Casimir inequalities for the spin-½ Heisenberg chain of linked pentagons

Each cell n ∈ ℤ has spins aₙ, bₙ, cₙ, dₙ and fₙ of length ½ (ħ = 1), and

H = Σₙ [−aₙ·bₙ − bₙ·dₙ − dₙ·fₙ − aₙ·cₙ − cₙ·fₙ + 2 fₙ·aₙ₊₁].

Bound the ground-state energy per cell, e, in exact rationals by adding angular momenta.

Bounds and percentage ranges are rounded outwards (lower ends down, upper ends up), but a fraction's decimal after ≈ is rounded to the nearest. The gap and percentages come from the printed bounds.

Averaged over n, let x = ⟨aₙ·bₙ + dₙ·fₙ⟩/2, y = ⟨bₙ·dₙ⟩, z = ⟨aₙ·cₙ + cₙ·fₙ⟩/2 and u = ⟨fₙ·aₙ₊₁⟩, so that e = −2x − y − 2z + 2u. A block here is two groups of spins, with one coupling inside each and one between them. The pairs in a group of total length A add up to [A(A + 1) − Σs(s + 1)]/2, and groups of lengths A ≥ B have a scalar product in [−B(A + 1), AB]. A block's lowest level, averaged over its images under the lattice's symmetries, is a linear inequality on the means, and a linear program combines these.

Single bonds give x ≤ 1/4, y ≤ 1/4, z ≤ 1/4 and u ≥ −3/4, so e ≥ −1/2 − 1/4 − 1/2 − 3/2 = −11/4 = −2.75. Such blocks of three, four, five or six gain nothing in x, y, z and u alone.

All two-group blocks of up to six among seven consecutive spins (ordered a₁, b₁, c₁, d₁, f₁, a₂, …), with 18 unknowns, stay at −11/4.

From above, take products of blocks in which two groups at full length are coupled to their least total spin. The projection theorem gives the moments, and a bond between blocks has their product. Periods of 1 and 2 cells were searched.
- Single spins, repeated every two cells: point a₁, b₁, c₁, d₁, f₁ up and a₂, b₂, c₂, d₂, f₂ down. Then x = 1/4, y = 1/4, z = 1/4 and u = −1/4, so e ≤ −7/4 = −1.75.
- Pairs: nothing lower was found.
- Up to five spins, repeated every two cells: couple a₂ + c₂ (spin 1) with f₁ to total spin ½, pointing down, so that, for example, ⟨f₁·a₂⟩ = −1/2, ⟨aᶻ₂⟩ = −1/3 and ⟨fᶻ₁⟩ = 1/6; likewise a₃ + c₃ with f₂, pointing up; point b₁, d₁ up and b₂, d₂ down. Then x = (2×1/6 + 2×1/12)/4 = 1/8, y = 1/4, z = (2×1/4 + 2×1/18)/4 = 11/72 and u = −1/2, so e ≤ −65/36 ≈ −1.8056.

Numerically, locally translation-invariant density matrices on 11 spins certify e ≥ −2.265 (1 s for the best cluster tried), and a matrix-product state of bond dimension 32 certifies e ≤ −2.242 (2 s). The gap between the rational bounds −11/4 and −65/36 is 0.944, about 42% of |e| ≈ 2.242. By the numerical bounds, the rational lower bound's own error is 51 to 54% of that gap.

The matrix-product state has x = 0.1928, y = 0.2444, z = 0.1896 and u = −0.6165 (uncertified). Its excess over −11/4 is the sum of each inequality's slack times its multiplier:

inequality | slack | multiplier | product
x ≤ 1/4 | 0.0572 | 2 | 0.1144
y ≤ 1/4 | 0.0056 | 1 | 0.0056
z ≤ 1/4 | 0.0604 | 2 | 0.1208
u ≥ −3/4 | 0.1335 | 2 | 0.2670

These products, from the rounded means, add up to 0.5078.